Choosing operators to bound the splitting between two spin states: one C–H σ bond and one Li–C σ bond of methyllithium with its C–H5 bond stretched to 2.75 Å

Methyllithium (CH₃Li, SMILES [Li]C), with its C–H5 bond stretched from 1.09 to 2.75 Å. Bond lengths in Å: Li–C 1.92. We keep 4 electrons in 4 atom-centred combinations of RHF/cc-pVDZ orbitals, and freeze the other 8. They are 1 = p(C→H5), 2 = s(H5), 3 = sp(Li→C), 4 = sp(C→Li).

Let a_p and b_p remove an up and a down electron from orbital p, and E_pq = a_p†a_q + b_p†b_q. Then H = Σ h_pq E_pq + ½ Σ (pq|rs) (E_pq E_rs − δ_qr E_ps) is defined by these rounded integrals, with h_pq = h_qp and (pq|rs) = (qp|rs) = (rs|pq). Any others are set to zero. That can drop small repulsion integrals. With that and the rounding, this H is only a model of the active space. Energies are in millihartree.
h11 = −1358, h22 = −1008, h33 = −757, h44 = −1513, h12 = −10, h13 = −25, h14 = −51, h23 = −35, h24 = −11, h34 = −207
(11|11) = 588, (11|22) = 221, (11|33) = 246, (11|44) = 525, (22|22) = 541, (22|33) = 175, (22|44) = 193, (33|33) = 244, (33|44) = 273, (44|44) = 652
(12|12) = 6, (13|13) = 8, (14|14) = 58, (23|23) = 5, (24|24) = 2, (34|34) = 12
(11|12) = −25, (11|14) = 31, (11|23) = −2, (11|24) = 10, (11|34) = 19, (22|12) = −17, (22|13) = 21, (22|14) = 12, (22|23) = −5, (22|24) = 11, (22|34) = 2, (33|13) = −2, (33|14) = 4, (33|23) = −4, (33|34) = 23, (44|12) = −23, (44|13) = −9, (44|14) = 13, (44|23) = −8, (44|24) = 14, (44|34) = 32
(12|23) = 2, (12|24) = −2, (13|14) = 8, (13|23) = 4, (13|34) = −2, (14|23) = 4, (14|24) = −4, (14|34) = −4, (23|34) = −2

Let E₁ be the lowest energy of this finite-basis H for 4 electrons with total spin 0 (sector 1), and E₂ that for 4 electrons with total spin 1 (sector 2), in the same orbitals. To bound E₂ − E₁ we need both energies from both sides. ⟨H⟩ is linear in the moments γ_pq = ⟨E_pq⟩ and Γ(pq|rs) = ⟨E_pq E_rs⟩ − δ_qr γ_ps, the spin-free one- and two-electron reduced density matrices (RDMs). As H is real, we can take the state to be real, with γ_pq = γ_qp and Γ(pq|rs) = Γ(rs|pq) = Γ(qp|sr). Minimizing ⟨H⟩ over all values of the moments that meet a chosen set of necessary conditions is a semidefinite program, and gives a lower bound (the variational 2-RDM method, or bootstrap).

Our operators are the excitations E_pq, the triplet excitations M_pq = √6 b_p†a_q, the singlet pairs S_pq = b_q a_p + b_p a_q, the triplet pairs T_pq = √6 a_q a_p, the hole pairs S† and T†, and c_p = √2 a_p and c†. The square roots only clear fractions. Averaging a state over all directions of its spin leaves γ and Γ unchanged, so we always do so, for trial states too. Then γ and Γ determine the averages of our operators' products. Normal ordering gives
⟨S_pq†S_rs⟩ = Γ(pr|qs) + Γ(ps|qr)
For holes, add 2δ_pq w_rs + 2δ_rs w_pq − δ_ps w_rq − δ_rq w_ps to each Γ(pq|rs), where w = δ − γ.

The N-representability conditions that we impose are:
- Sum rules, two for the number of electrons and one for the total spin: in sector 1, Σ γ_pp = 4, Σ_r Γ(pq|rr) = 3γ_pq and Σ_r Γ(pr|rq) = 0, and in sector 2, Σ γ_pp = 4, Σ_r Γ(pq|rr) = 3γ_pq and Σ Γ(pq|qp) = −4.
- Box bounds: 0 ≤ γ_pp ≤ 2, 0 ≤ Γ(pp|qq) ≤ 4, and any other γ is within ±1 and Γ within ±2.
- ⟨A†A⟩ ≥ 0 for each single operator A above.
- The square O†O has ⟨O†O⟩ ≥ 0 for every real combination O of the operators in a chosen basis, so that their moment matrix ⟨A†B⟩ is positive semidefinite. It has a block for each type of operator, and the constant 1 counts as type E. Complete blocks give the P (S, T), Q (S†, T†) and G (E, M) conditions.

This H is small enough to diagonalize, so we do that first. To make a trial state for each sector, we take the main kets of its exact lowest state, and optimize and round their amplitudes. Each trial state, which we don't normalize, gives an upper bound. In its kets, pq creates the singlet pair a_p†b_q† + a_q†b_p†, pp creates a_p†b_p†, and a lone p creates a_p†.
ψ₁ = 100|12 44⟩ + 88|22 44⟩ + 61|12 34⟩ + 34|22 34⟩ + 23|11 44⟩ + 23|12 33⟩ + 22|23 44⟩ + 15|11 34⟩ + 13|13 44⟩ − 9|11 22⟩ + 9|22 33⟩ − 8|24 33⟩ + 6|11 33⟩ + 6|14 23⟩ − 6|14 33⟩ − 4|11 23⟩
Its energy is U₁ ≈ −3408.265. The orbitals hold 0.79, 1.19, 0.43 and 1.60 electrons, each rounded separately.

ψ₂ = 50|44 1 2⟩ + 35|34 1 2⟩ + 14|33 1 2⟩ + 6|44 1 3⟩ − 4|14 2 3⟩ − 4|22 1 4⟩ − 4|33 1 4⟩ + 3|11 2 4⟩ + 2|11 2 3⟩ − 2|22 1 3⟩
Its energy is U₂ ≈ −3356.383, and its correlation energy, counted from the determinant of its most occupied natural orbitals, is 7.0. The orbitals hold 1.00, 0.99, 0.54 and 1.47 electrons. We also solve each sector with complete blocks beforehand, and use those bounds and the exact energies to decide when to stop.

Each sector's gap is its U minus its lower bound, a gain is a rise of that bound, and the window on E₂ − E₁ is the sum of the two gaps. We use one basis for both sectors. We start with these operators in the basis:
Complete blocks: E, M
The bounds are then −3419.24 and −3389.8.

At each step we look for single operators or groups of up to three that would rule out either sector's minimizer, and shortlist them by cheap estimates that use the trial states. We try each candidate by solving both sectors again, and keep the one that narrows the window most per operator. Those that we show or work through are picked afterwards: the winner, the best for each sector alone, and a sample that favours the better ones. We give each with the lowest eigenvalue that its block would have at each sector's minimizer. It can gain only where that is negative. Choices are made before rounding, and ties or very near ties are broken arbitrarily. Gains, losses and computed bounds follow from the rounded gaps, so a very small gain or loss shows as zero. Moments, matrix entries, weights and other diagnostics are each rounded from unrounded values, so they can disagree in the last digits, or show as zero when small. Numbers are computed in floating point unless they are called proved. Proved bounds are rounded outwards, and their differences come from the printed numbers. By the minimizer we mean the optimal moments, taken near their analytic centre if they aren't unique.

The dual solution is a certificate: it writes ⟨H⟩ as the bound plus nonnegative terms, such as weighted squares. A term's slack is its value in ψ, so the slacks add up to the gap and show where the bound, or ψ, falls short. In a tight certificate, an operator's square can therefore have a large weight only if the operator nearly annihilates ψ. A certificate's split into squares isn't unique, so squares that we quote in different places can come from different splits.

Step 1. The gaps are 10.97 and 33.4. We try 17 candidates, and show 9.
The minimizer in sector 2 has Γ(14|14) = −0.18 (0.00 in ψ₂; coefficient 58 in ⟨H⟩, counting every term with this moment) and Γ(44|44) = 0.82 (1.02 in ψ₂). For A = S44†, B = S11† and C = S34†,
⟨A†A⟩ = 4 − 4γ44 + 2Γ(44|44) = 0
⟨A†B⟩ = 2Γ(14|14) = −0.36, ⟨B†B⟩ = 4 − 4γ11 + 2Γ(11|11) = 0.15
⟨A†C⟩ = −2γ34 + 2Γ(34|44) = −0.44, ⟨B†C⟩ = 2Γ(13|14) = −0.13, ⟨C†C⟩ = 2 − γ33 − γ44 + Γ(33|44) + Γ(34|43) = 0.73
So O = A + 0.7B + 0.4C has ⟨O†O⟩ = −0.74, against 0.003 in ψ₂.
add | eigenvalue in sector 1 | in sector 2 | gain in sector 1 | in sector 2
S11, S22, S33 | −0.070 | −0.27 | 0.36 | 1.6
S11, S33 | −0.064 | −0.11 | 0.33 | 0.4
S11†, S22† | −0.0060 | −0.31 | 0.01 | 5.3
S11†, S22†, S44† | −0.14 | −0.52 | 1.35 | 9.2
S11†, S34†, S44† | −0.14 | −0.45 | 4.72 | 12.7
S11†, S44† | −0.082 | −0.29 | 0.99 | 3.5
S12†, S22† | −0.039 | −0.13 | 0.38 | 7.4
S22†, S24† | 0.0062 | −0.10 | 0.00 | 3.9
S22†, S44† | −0.12 | −0.10 | 0.97 | 0.3
We keep S11†, S34† and S44†. The operator S34† + 1.7 S44† puts an electron into the bonding combination of sp(Li→C) and sp(C→Li), φ3 + 1.7φ4 (where φ_p is orbital p), which already holds 1.98 electrons. So its square averages to only 0.074 in ψ₂, against 0.88 for S34† alone. The new certificate in sector 2 has S34† in the square of S44† + 0.37 S34† + 0.24 S11†, with weight 50, and its cross terms with S34† supply −75 of the coefficient −414 of γ34 in ⟨H⟩.

Step 2. The gaps are 6.25 and 20.66. We try 14 candidates, and show 7.
Sector 2. The off-diagonal moments that lower the minimizer's energy most, relative to ψ₂, are Γ(12|44) = 0.31 (0.00 in ψ₂; coefficient −46 in ⟨H⟩), γ23 = 0.24 (0.12 in ψ₂; coefficient −70 in ⟨H⟩), Γ(11|34) = 0.68 (0.86 in ψ₂; coefficient 38 in ⟨H⟩) and Γ(34|44) = 0.57 (0.67 in ψ₂; coefficient 64 in ⟨H⟩).
The minimizer in sector 2 has γ12 = 0.23 (0.00 in ψ₂; coefficient −20 in ⟨H⟩) and γ22 = 1.10 (0.99 in ψ₂). For A = S22†, B = S11†, C = S12† and D = S23†,
⟨A†A⟩ = 4 − 4γ22 + 2Γ(22|22) = 0
⟨A†B⟩ = 2Γ(12|12) = −0.29, ⟨B†B⟩ = 4 − 4γ11 + 2Γ(11|11) = 0.25
⟨A†C⟩ = −2γ12 + 2Γ(12|22) = −0.20, ⟨B†C⟩ = −2γ12 + 2Γ(11|12) = −0.20, ⟨C†C⟩ = 2 − γ11 − γ22 + Γ(11|22) + Γ(12|21) = 0.20
⟨A†D⟩ = −2γ23 + 2Γ(22|23) = −0.30, ⟨B†D⟩ = 2Γ(12|13) = −0.06, ⟨C†D⟩ = −γ13 + Γ(12|23) + Γ(13|22) = 0.05, ⟨D†D⟩ = 2 − γ22 − γ33 + Γ(22|33) + Γ(23|32) = 0.65
So O = A + 0.7B + 0.5C + 0.3D has ⟨O†O⟩ = −0.71, against 0.007 in ψ₂.
add | eigenvalue 1 | eigenvalue 2 | gain 1 | gain 2
S11, S12 | 0.063 | −0.058 | 0.00 | 0.42
S11, S12, S22 | 0.047 | −0.27 | 0.00 | 4.97
S12, S22, S33 | −0.082 | −0.042 | 0.36 | 0.06
S12†, S22† | −0.11 | −0.36 | 1.94 | 8.33
S12†, S22†, S23† | −0.12 | −0.41 | 2.32 | 14.32
S14† | −0.0060 | −0.000038 | 0.16 | 0.00
S33† | −0.021 | −0.10 | 0.85 | 3.69
We keep S12†, S22† and S23†. To see why S22† and S23† go together, note that S22†|44 1 3⟩ = −2 S23†|44 1 2⟩. These kets have amplitudes 6 and 50 in ψ₂, so they cancel in S22† + 0.24 S23†. Its square averages to 0.00055 in ψ₂, against 0.042 for S22† alone. The new certificate in sector 2 has S23† in the square of S22† + 0.27 S12† + 0.23 S23† − 0.11 S44† + …, with weight 73, and its cross terms with S23† supply −66 of the coefficient −70 of γ23 in ⟨H⟩.

Step 3. The gaps are 3.93 and 6.34. We try 11 candidates, and show 8.
Sector 1. Terms with most slack, taking at most one from each block: the square of M13 − 0.64 M14 − 0.47 M12 + 0.43 M11 + … with weight 29 has 0.8; the square of E44 + 0.97 E11 − 0.5 E43 − 2.22 + … with weight 138 has 0.8; the square of S44† + 0.39 S22† + 0.34 S11† + 0.31 S34† + … with weight 47 has 0.35.
The minimizer in sector 2 has Γ(11|12) = 0.031 (0.003 in ψ₂; coefficient −50 in ⟨H⟩), Γ(11|11) = 0, Γ(11|22) = 0.95 and Γ(12|21) = −0.87. For O = S11 − 0.5 S12,
⟨O†O⟩ = 2Γ(11|11) + 0.25[Γ(11|22) + Γ(12|21)] − 2Γ(11|12) = 0.000 + 0.020 − 0.062 = −0.042, against 0.0065 in ψ₂.
add | eigenvalue 1 | eigenvalue 2 | gain 1 | gain 2
S11, S12 | 0.013 | −0.033 | 0.00 | 0.17
S11, S12, S22 | 0.011 | −0.048 | 0.00 | 0.42
S13† | −0.010 | −0.017 | 0.26 | 0.52
S13†, S14†, S24† | −0.014 | −0.051 | 0.43 | 2.82
S13†, S24†, S33† | −0.016 | −0.045 | 0.40 | 1.06
S14† | −0.011 | −0.029 | 0.33 | 0.51
S14†, S24†, S33† | −0.017 | −0.043 | 0.42 | 1.06
S24† | −0.0049 | −0.010 | 0.08 | 0.19
We keep S13†, S14† and S24†. The operator S13† + 1.7 S14† puts an electron into the bonding combination of sp(Li→C) and sp(C→Li), φ3 + 1.7φ4, which already holds 1.98 electrons. So its square averages to only 0.050 in ψ₂, against 0.81 for S13† alone. The new certificate in sector 2 has S13† in the square of S14† + 0.49 S13† − 0.2 S24† + 0.16 S22† + …, with weight 74, and its cross terms with S13† supply −72 of the coefficient −414 of γ34 in ⟨H⟩.

Step 4. The gaps are 3.50 and 3.52. We try 9 candidates, and show 5.
Sector 1. Slack in each block or other part of the certificate, leaving out any that rounds to zero: E 1.61, M 1.51, S† 0.38.
Sector 2. Slack by part: box bounds 0.03, single operators 0.03, E 2.08, M 0.37, S† 1.01.
Sector 2. Terms with most slack: the square of E22 + 0.66 E13 + 0.48 E33 − 1.36 + … with weight 77 has 0.7; the square of S14† + 0.49 S13† − 0.33 S44† − 0.2 S24† + … with weight 69 has 0.6; the square of M43 + 0.9 M33 − 0.65 M34 − 0.41 M44 + … with weight 12 has 0.33.
Sector 2. Off the diagonal, the energy is lowered most by Γ(11|34) = 0.828 (0.857 in ψ₂; coefficient 38 in ⟨H⟩), Γ(33|34) = 0.169 (0.190 in ψ₂; coefficient 46 in ⟨H⟩), γ13 = 0.047 (0.029 in ψ₂; coefficient −50 in ⟨H⟩) and Γ(14|14) = −0.013 (0.000 in ψ₂; coefficient 58 in ⟨H⟩).
The minimizer in sector 2 has Γ(13|13) = −0.043 (0.00 in ψ₂; coefficient 8 in ⟨H⟩), Γ(11|11) = 0, Γ(13|14) = 0.02, Γ(33|33) = 0.07, Γ(33|34) = 0.17, Γ(33|44) = 0.49 and Γ(34|43) = 0.45. For O = S11 + 0.9 S33 − 0.3 S34,
⟨O†O⟩ = 2Γ(11|11) + 1.62Γ(33|33) + 0.09[Γ(33|44) + Γ(34|43)] + 3.6Γ(13|13) − 1.2Γ(13|14) − 1.08Γ(33|34) = 0.000 + 0.113 + 0.085 − 0.155 − 0.024 − 0.184 = −0.165, against 0.022 in ψ₂.
add | eigenvalue 1 | eigenvalue 2 | gain 1 | gain 2
S11, S12, S33 | −0.0027 | −0.056 | 0.00 | 0.34
S11, S13 | 0.078 | −0.013 | 0.00 | 0.10
S11, S33, S34 | 0.0004 | −0.089 | 0.00 | 0.20
S33, S34, S44 | −0.0052 | 0.0047 | 0.12 | 0.00
S33† | −0.0056 | −0.012 | 0.18 | 0.17
We keep S33†, which puts a singlet pair into sp(Li→C). The operator S33† + 2 S34† puts an electron into the bonding combination of sp(Li→C) and sp(C→Li), φ3 + 2φ4, which already holds 1.98 electrons. So its square averages to only 0.10 in ψ₁, against 2.4 for S33† alone. The new certificate in sector 1 has S33† in the square of S44† + 0.64 S34† + 0.22 S22† + 0.19 S33† + …, with weight 48, and its cross terms with S33† supply 23 of the coefficient 46 of Γ(33|34) in ⟨H⟩.

Step 5. The gaps are 3.32 and 3.35. We try 15 candidates, and show 7.
The minimizer in sector 1 has Γ(33|33) = 0.0432 (0.058 in ψ₁), Γ(34|34) = 0.1945 (0.23 in ψ₁; coefficient 12 in ⟨H⟩), Γ(33|34) = 0.1269, Γ(33|44) = 0.433, Γ(34|43) = 0.336, Γ(34|44) = 0.652 and Γ(44|44) = 1.208. For O = S33 − 0.6 S34 + 0.18 S44,
⟨O†O⟩ = 2Γ(33|33) + 0.36[Γ(33|44) + Γ(34|43)] + 0.0648Γ(44|44) − 2.4Γ(33|34) + 0.72Γ(34|34) − 0.432Γ(34|44) = 0.0864 + 0.2768 + 0.0783 − 0.3046 + 0.1400 − 0.2817 = −0.0048, against 0.010 in ψ₁.
add | eigenvalue 1 | eigenvalue 2 | gain 1 | gain 2
S11, S12 | 0.011 | −0.015 | 0.00 | 0.11
S11, S12, S33 | 0.0018 | −0.036 | 0.00 | 0.23
S11, S34 | 0.089 | −0.00089 | 0.00 | 0.00
S23, S24 | 0.055 | −0.00018 | 0.00 | 0.00
S33, S34, S44 | −0.0039 | 0.0061 | 0.04 | 0.00
T13, T24, T34 | −0.0028 | 0.0094 | 0.02 | 0.00
T12†, T13†, T24† | −0.0028 | 0.83 | 0.02 | 0.00
We keep S11, S12 and S33.

Step 6. The gaps are 3.32 and 3.12. We try 13 candidates, and show 9.
The minimizer in sector 2 has Γ(12|22) = 0.015 (0.003 in ψ₂; coefficient −34 in ⟨H⟩) and Γ(23|23) = −0.014 (0.006 in ψ₂; coefficient 5 in ⟨H⟩). For A = S12, B = S11, C = S22 and D = S33,
⟨A†A⟩ = Γ(11|22) + Γ(12|21) = 0.025
⟨A†B⟩ = 2Γ(11|12) = 0.0164, ⟨B†B⟩ = 2Γ(11|11) = 0.014
⟨A†C⟩ = 2Γ(12|22) = 0.029, ⟨B†C⟩ = 2Γ(12|12) = 0.005, ⟨C†C⟩ = 2Γ(22|22) = 0.041
⟨A†D⟩ = 2Γ(13|23) = 0.005, ⟨B†D⟩ = 2Γ(13|13) = −0.017, ⟨C†D⟩ = 2Γ(23|23) = −0.028, ⟨D†D⟩ = 2Γ(33|33) = 0.13
So O = A − 0.8B − 0.7C − 0.3D has ⟨O†O⟩ = −0.018, against 0.023 in ψ₂.
add | eigenvalue 1 | eigenvalue 2 | gain 1 | gain 2
S13 | −0.0021 | −0.0068 | 0.01 | 0.09
S14 | −0.0029 | −0.0056 | 0.01 | 0.07
S22 | −0.011 | −0.0087 | 0.06 | 0.16
S22, S34 | −0.024 | −0.033 | 0.11 | 0.19
S22, S34, S44 | −0.035 | −0.041 | 0.24 | 0.25
S23 | −0.0016 | −0.00058 | 0.00 | 0.00
S24 | −0.0023 | −0.000011 | 0.01 | 0.00
S34 | −0.012 | −0.014 | 0.03 | 0.04
S34, S44 | −0.028 | −0.018 | 0.17 | 0.04
We keep S22, which takes a singlet pair from s(H5).

Step 7. The gaps are 3.26 and 2.964. We try 12 candidates, and show 8.
The minimizer in sector 2 has Γ(13|13) = −0.009 (0.000 in ψ₂; coefficient 8 in ⟨H⟩). For A = S11, B = S13 and C = S33,
⟨A†A⟩ = 2Γ(11|11) = 0.0125
⟨A†B⟩ = 2Γ(11|13) = 0.0624, ⟨B†B⟩ = Γ(11|33) + Γ(13|31) = 0.355
⟨A†C⟩ = 2Γ(13|13) = −0.0185, ⟨B†C⟩ = 2Γ(13|33) = 0.016, ⟨C†C⟩ = 2Γ(33|33) = 0.132
So O = A − 0.2B + 0.2C has ⟨O†O⟩ = −0.0017, against 0.0070 in ψ₂.
add | eigenvalue 1 | eigenvalue 2 | gain 1 | gain 2
S13 | −0.0021 | −0.0032 | 0.02 | 0.043
S14 | −0.0036 | −0.0023 | 0.04 | 0.034
S14, S34 | −0.012 | −0.019 | 0.09 | 0.063
S14, S34, S44 | −0.020 | −0.026 | 0.20 | 0.118
S23 | −0.0036 | −0.00086 | 0.04 | 0.015
S24, S34 | −0.012 | −0.022 | 0.11 | 0.068
S34, S44 | −0.020 | −0.024 | 0.18 | 0.099
T13, T24, T34 | −0.0033 | 0.0028 | 0.03 | 0.000
We keep S34 and S44. The operator S44 − 2 S34 takes an electron from the antibonding combination of sp(C→Li) and sp(Li→C), φ4 − 2φ3, which holds only 0.05 electrons. So its square averages to only 0.23 in ψ₁, against 2.5 for S44 alone. The new certificate in sector 1 has S44 in the square of S33 − 0.73 S34 + 0.63 S11 − 0.34 S12 + 0.27 S44 + …, with weight 12, and its cross terms with S44 supply −4.2 of the coefficient −8 of Γ(14|24) in ⟨H⟩.

With 16 operators added, the gaps are 3.08 and 2.865. We stop here, because little is left to gain in this way. Complete blocks would leave 2.671 and 2.365. This is what each of the earlier choices is now worth:
operators | loss in sector 1 if removed | in sector 2
S11†, S34†, S44† | 4.04 | 11.22
S12†, S22†, S23† | 0.83 | 4.62
S13†, S14†, S24† | 0.30 | 2.38
S33† | 0.10 | 0.038
S11, S12, S33 | 0.24 | 0.47
S22 | 0.07 | 0.21

The sum-of-squares certificate for the conditions that we chose, rounded to rational numbers and verified in exact arithmetic, proves E₁ ≥ −3411.35. These are some of its main squares:
weight | operator | slack
147 | E44 + 0.92 E11 + 0.44 E33 − 2.37 + … | 0.54
65 | E33 + 0.69 E43 + 0.33 E23 − 0.71 + … | 0.44
23 | M21 − 0.41 M42 + 0.36 M11 − 0.33 M33 + … | 0.20
16 | M13 − 0.66 M14 + 0.51 M11 − 0.49 M12 + … | 0.43
The sum E33 + E44 counts the electrons in sp(Li→C) and sp(C→Li) together, and that number fluctuates much less than its parts: its variance is 0.039 in ψ₁, against 0.29 for E44 alone.

The sum-of-squares certificate for the conditions that we chose, rounded to rational numbers and verified in exact arithmetic, proves E₂ ≥ −3359.248. These are some of its main squares:
weight | operator | slack
216 | E33 + 0.7 E22 + 0.41 E44 − 1.98 + … | 0.33
75 | S14† + 0.46 S13† − 0.14 S24† − 0.1 S34† + … | 0.53
34 | E13 − 0.72 E14 − 0.24 E42 + 0.17 E23 + … | 0.33
21 | M43 + 0.44 M33 − 0.38 M44 − 0.31 M34 + … | 0.33
The sum E33 + E44 counts the electrons in sp(Li→C) and sp(C→Li) together, and that number fluctuates much less than its parts: its variance is 0.017 in ψ₂, against 0.33 for E33 alone.

With the trial states, we have proved −3411.35 ≤ E₁ ≤ −3408.26 and −3359.25 ≤ E₂ ≤ −3356.38, and so 49.01 ≤ E₂ − E₁ ≤ 54.97. In particular, sector 1 is the lower. This holds for this rounded H, and is not a bound for the real molecule. Our earlier diagonalization gave E₂ − E₁ ≈ 52.02.